Exact dimer ground states of a spin-(½, ½, 3/2, 3/2) chain with two dimers per cell

Each cell n ∈ ℤ has spins aₙ, bₙ, cₙ and dₙ of lengths ½, ½, 3/2 and 3/2 (ħ = 1), in that order. With Tₙ = aₙ + bₙ and Uₙ = cₙ + dₙ,

H = D + λV, D = Σₙ [0.5 Tₙ² + 0.5 Uₙ²], V = Σₙ [cₙ·Tₙ₊₁ + dₙ·Tₙ₊₁ − dₙ·Tₙ + 2 aₙ₊₁·Uₙ].

Singlets on these dimers have energy 0. Bracket the range −λ₋ ≤ λ ≤ λ₊ in which no state is lower.

Bounds are rounded outwards (lower ones down, upper ones up), but values after ≈ are rounded to the nearest. Percentages come from the printed bounds.

If C is a spin, or a sum of spins, outside a dimer of total spin T, and has length at most ℓ, then −r T²/2 ≤ C·T ≤ ℓ T²/2, with r = 1 for ℓ = ½ and ℓ + 1 otherwise, the triplet being the worst case. H ≥ 0 as long as each dimer's term in D pays for its terms in λV.

For λ > 0, the terms of V, grouped by dimer, obey (cₙ₋₁ + dₙ₋₁)·Tₙ − dₙ·Tₙ ≥ −(4 + 3/2) Tₙ²/2 and 2 aₙ₊₁·Uₙ ≥ −2 Uₙ²/2, so λ₊ ≥ 2/11.

Any state with ⟨λV⟩ < 0 wins once |λ| > ⟨D⟩/|⟨V⟩|. Trial states that gained little or nothing are left out. As a product state that repeats every two cells, couple d₁ + a₂ (spin 2) with c₁ to total spin ½, pointing down, so that ⟨c₁·d₁⟩ = −27/8, ⟨c₁·a₂⟩ = −9/8, ⟨dᶻ₁⟩ = −3/4, ⟨aᶻ₂⟩ = −1/4 and ⟨cᶻ₁⟩ = 1/2; likewise d₂ + a₃ with c₂, pointing up; point b₂ up and b₁ down. Per cell this has ⟨D⟩ = 1 and ⟨V⟩ = −23/16, so λ₊ ≤ 16/23 ≈ 0.6957. The best state of a finite run, with singlets elsewhere, gives λ₊ ≤ 1/2 on c₁…b₂ (total spin 0), 0.4422 on c₁…d₂ (0) and 0.4362 on c₁…b₃ (0). Matrix-product states of bond dimension χ give λ₊ ≤ 1.4148/3.2690 ≤ 0.4328 (χ = 16). Sharing each term among its copies in a cluster, equally or optimally, gives these lower bounds on λ₊:

best cluster tried of each length | equal shares | optimized | short of 0.4328 by | time
a₁…b₂ | 0.3749 | 0.407 | 6.0% | 0.05 s
c₁…a₃ | 0.400 | 0.415 | 4.1% | 0.2 s
a₁…d₂ | 0.240 | 0.418 | 3.4% | 0.9 s
a₁…a₃ | 0.312 | 0.422 | 2.5% | 5 s

So 0.422 ≤ λ₊ ≤ 0.4328. The lower bound comes from the row a₁…a₃, and the upper from the state with χ = 16, by separate certificates that are not printed.

For λ < 0, the terms of −V, grouped by dimer, obey dₙ·Tₙ − (cₙ₋₁ + dₙ₋₁)·Tₙ ≥ −(5/2 + 3) Tₙ²/2 and −2 aₙ₊₁·Uₙ ≥ −Uₙ²/2, so λ₋ ≥ 2/11. H is also the sum of the translates of

0.475 T₁² + 0.025 T₂² + 0.5 U₁² + λ[c₁·T₂ + d₁·T₂ − d₁·T₁ + 2 a₂·U₁],

which on a₁…b₂ first turns negative at |λ| = 0.8586 for total spin 0, 0.5708 for 1, 0.5163 for 2 and 0.6827 for 3 (and no sooner for any other), so λ₋ ≥ 0.516.

As a product state that repeats every cell, couple b₁ + c₁ (spin 2) with d₁ to total spin ½, pointing up, so that ⟨b₁·d₁⟩ = −9/8, ⟨c₁·d₁⟩ = −27/8, ⟨bᶻ₁⟩ = 1/4, ⟨cᶻ₁⟩ = 3/4 and ⟨dᶻ₁⟩ = −1/2; point a₁ up. Per cell this has ⟨D⟩ = 5/4 and ⟨V⟩ = 29/16, so λ₋ ≤ 20/29 ≈ 0.6897. Finite runs give λ₋ ≤ 0.6524 on c₁…d₂ (total spin 2) and 0.6089 on a₁…d₂ (2). Matrix-product states give λ₋ ≤ 2.1788/3.6771 ≤ 0.5926 (χ = 4), 1.8452/3.3813 ≤ 0.5458 (χ = 8) and 1.7623/3.2415 ≤ 0.5437 (χ = 16). Clusters give these lower bounds on λ₋:

best cluster tried of each length | equal shares | optimized | short of 0.5437 by | time
a₁…b₂ | 0.452 | 0.516 | 5.1% | 0.05 s
c₁…a₃ | 0.501 | 0.520 | 4.4% | 0.2 s
c₁…b₃ | 0.366 | 0.530 | 2.5% | 1 s
a₁…a₃ | 0.488 | 0.530 | 2.5% | 5 s

So 0.53 ≤ λ₋ ≤ 0.5437. The lower bound comes from the row c₁…b₃, and the upper from the state with χ = 16, by separate certificates that are not printed.